Barta bounds for the odd (0,3) level of charges 1 and 1 in a plane at R = 15

An electron in ℝ² has H = −½Δ − 1/r_A − 1/r_B in atomic units, with A and B fixed 15 apart. With ξ = (r_A+r_B)/15 and η = (r_B−r_A)/15, the odd (0,3) state is y f(ξ)g(η), y being the coordinate across the axis, where f has no node and g has 3 nodes. We enclose its energy E without any integral.

Bounds are rounded outwards (lower ones down, upper ones up). Gaps come from the printed bounds.

For E = −(2/225)p², 2r_Ar_B(H−E) acts on fg as the sum of
X = −(ξ²−1)∂² − 3ξ∂ + p²(ξ²−1) − 30ξ and Y = −(1−η²)∂² + 3η∂ + p²(1−η²).
X's lowest eigenvalue α and Y's fourth β grow with p and cancel at this level, so α + β ≥ 0 at some p proves E ≥ −(2/225)p². Barta's inequality, applied between the nodes, keeps them within the ranges of Xf/f and Yg/g for trial functions with the right numbers of nodes. These ratios have poles unless Xf and Yg vanish at the nodes.

From below, take p = 3.86, t = (ξ−1)/(ξ+1) in [0,1), and f = (ξ+1)^(2.387) e^(−3.86ξ)h(t). Then Xf/f has the term (7.72×3.887 − 30)ξ ≥ 0.00764, and the rest is −22.0081 − 6.8913t − [t(1−t)²h″ + (1.5 − 12.666t − 4.274t²)h′]/h. Put h = exp(∫v dt) with v = 0.513. That makes the rest
−22.7776 − 0.6568t + 2.7189t² − 0.2632t³,
whose turning and end values are −22.7776 at t = 0, −22.8178 at 0.12 and −20.9787 at 1. Adding the ξ term's 0.00764, α ≥ −22.811.
Put g = η(η+0.785)(η−0.785)exp(∫v dη) with v = ℓ + η(η+0.785)(η−0.785)(−0.202 + 0.039η²), where ℓ ≈ 1.4744η has the least degree that makes Yg vanish at −0.785, 0 and 0.785. Then Yg/g = 14.8996 − 14.8996η² − (1−η²)(1.5988 + 1.8782η² − 0.5278η⁴ + 0.1758η⁶ − 0.0176η⁸ + 0.0015η¹⁰) + 3η(1.5988η − 0.2260η³ + 0.039η⁵) − (−9.5390 − 10.3552η² + 1.4941η⁴ − 0.234η⁶), the last bracket coming from differentiating the factor η(η+0.785)(η−0.785). That is
22.8398 − 0.0272η² + 0.2338η⁴ − 0.3526η⁶ + 0.1934η⁸ − 0.0192η¹⁰ + 0.0015η¹²,
whose turning and end values are 22.8398 at η = 0, 22.8389 at ±0.26 and 22.8696 at ±1. So β ≥ 22.838, α + β ≥ 0.027, and E ≥ −(2/225)(3.86)² ≥ −0.13245. Here and below, coefficients are shown rounded, but each step and value uses the exact ones.

From above, take p = 3.83, and f = (ξ+1)^(2.416) e^(−3.83ξ)h(t). Then Xf/f has the term (7.66×3.916 − 30)ξ ≤ −0.00344, and the rest is −22.1306 − 7.0451t − [t(1−t)²h″ + (1.5 − 12.488t − 4.332t²)h′]/h. Put h = exp(∫v dt) with v = 0.419. That makes the rest
−22.7591 − 1.9881t + 2.1662t² − 0.1756t³,
whose turning and end values are −22.7591 at t = 0, −23.2338 at 0.49 and −22.7565 at 1. Adding the ξ term's −0.00344, α ≤ −22.759.
Put g = η(η+0.784)(η−0.784)exp(∫v dη) with v = ℓ + η(η+0.784)(η−0.784)(−0.197 + 0.04η²), where ℓ ≈ 1.4522η has the least degree that makes Yg vanish at −0.784, 0 and 0.784. Then Yg/g = 14.6689 − 14.6689η² − (1−η²)(1.5733 + 1.8106η² − 0.4973η⁴ + 0.1750η⁶ − 0.0177η⁸ + 0.0016η¹⁰) + 3η(1.5733η − 0.2216η³ + 0.04η⁵) − (−9.6149 − 10.1868η² + 1.4712η⁴ − 0.24η⁶)
= 22.7105 + 0.0006η² + 0.1719η⁴ − 0.3122η⁶ + 0.1927η⁸ − 0.0193η¹⁰ + 0.0016η¹²,
which runs from 22.7105 at η = 0 to 22.7457 at ±1. So β ≤ 22.746, α + β ≤ −0.013, and E ≤ −(2/225)(3.83)² ≤ −0.1303.

At p = 3.86, α's floor −22.811 becomes −28.90 without the coefficient 0.513. At p = 3.86, β's floor 22.838 becomes 17.28 with the node ±0.785 at ±0.735, 17.67 with the node ±0.785 at ±0.835, 22.55 without the coefficient −0.202 and 22.824 without the coefficient 0.039. Without (ξ+1)^(2.387), Xf/f would fall like −18.42ξ and give no bound.

Tuning p, the nodes and the polynomials in the two exponents, of the listed degrees in t and η, gives these bounds on E. It starts from a fit to the finite-difference results below. The slack is how far the floors lie under α and β at the true p.
degrees | lower | upper | gap/(−E) | slack under α, β | time
0, 2 | −0.169 | −0.123 | 35% | 6, 0.3 | 50 ms
0, 4 | −0.166 | −0.125 | 31% | 6, 0.01 | 80 ms
1, 6 | −0.1322 | −0.1306 | 1.2% | 0.02, 0.0007 | 90 ms
1, 8 | −0.1322 | −0.1306 | 1.2% | 0.02, 8×10⁻⁵ | 0.1 s
2, 10 | −0.132058 | −0.132023 | 0.027% | 0.004, 4×10⁻⁶ | 0.1 s
3, 14 | −0.1320301 | −0.1320282 | 0.0014% | 3×10⁻⁵, <10⁻⁶ | 0.2 s
4, 18 | −0.132029861 | −0.132029792 | 5.2×10⁻⁵% | 7×10⁻⁶, <10⁻⁶ | 0.2 s

Finite differences, uncertified, give E ≈ −0.132030 and α = −β ≈ −22.82, with g vanishing at η ≈ ±0.785.